A Delsarte–Yudin test of a Reed–Solomon code of length 8 and dimension 2 over GF(11) as a ground state of 1/r² on S⁷⁹

N = 121 classical particles lie on the unit sphere in ℝ⁸⁰, and r is the chord between two. The energy E sums 1/r² over all 7260 pairs, and E₀ is its minimum. The candidate is the values of all polynomials of degree below 2 over GF(11) at 8 fixed points, with each symbol replaced by a vertex of a regular simplex in ℝ¹⁰ centred at 0 and the whole vector normalized.

Bounds are rounded outwards (lower ones down, upper ones up). Unlike other decimals, differences from a bound (also as percentages) use its printed value.

Words that differ in w places have the inner product 1 − (11/80)w. Any 2 symbols determine a word, so inclusion–exclusion counts its partners as 80 at w = 7, 40 at w = 8.

With t = x·y = 1 − r²/2, a pair has f(t) = 1/(2 − 2t). The zonal polynomials of S⁷⁹ are P₁ = t, P₂ = (80t² − 1)/79, P₃ = (82t³ − 3t)/79, … Decimals are calculated from unrounded values, and then rounded.
t | partners n | f | P₂ | P₃
−1/10 | 40 | 5/11 | −1/395 | 109/39500
3/80 | 80 | 40/77 | −71/6320 | −0.0013693
So E/N = ½ Σ n f = 2300/77. The candidate's structure factors S_k = 1 + Σ n P_k are S₁ = 0, S₂ = 0, S₃ = 253011/252800, so it's a 2-design. Any configuration's S_k are sums of squares, and for h = Σ c_k P_k,
2E/N = 121c₀ − h(1) + Σ n (f − h) + Σ_(k≥1) c_k S_k.
A bound needs h ≤ f and c₁, c₂, … ≥ 0.

Interpolating f at its own −1/10, −1/10, 3/80, 3/80 gives Newton coefficients 5/11, 50/121, 4000/9317, 320000/717409, and h = 363200/717409 + 0.5165217 P₁ + (355500/717409) P₂ + 0.4297307 P₃. It proves E₀/N ≥ 29.6550, and misses the candidate by (c₃S₃)/2 ≈ 0.215.

In an ideal 2-design, the 120 partners would have Σt = −1, Σt² = 41/80. Radau quadrature puts them at −1 and the root of 9520t + 39, that is at −1, −0.0041, with weights 0.51, 119.49. Let h touch f nearby. The divided differences of f at −1, 0, 0 are
order 0: 1/4, 1/2, 1/2
order 1: 1/4, 1/2
order 2: 1/4
Newton's products expand as
t + 1 = 1 + P₁
(t + 1)t = 1/80 + P₁ + (79/80) P₂
So h = 161/320 + (1/2) P₁ + (79/320) P₂. The slack f − h = (1/4)(t + 1)t²/(1 − t) is nonnegative on [−1, 1). Hence E₀/N ≥ (121c₀ − h(1))/2 = (121 × 161/320 − 5/4)/2, and
29.8140 ≤ E₀/N ≤ 29.8702.

These bounds differ by 0.0562, which is 11% of the 0.519 saved over random positions. Of the slack, 73.0% comes from t = −1/10 and 27.0% from t = 3/80.

Lower degrees give 29.75 (degree 1, contacts at −0.008).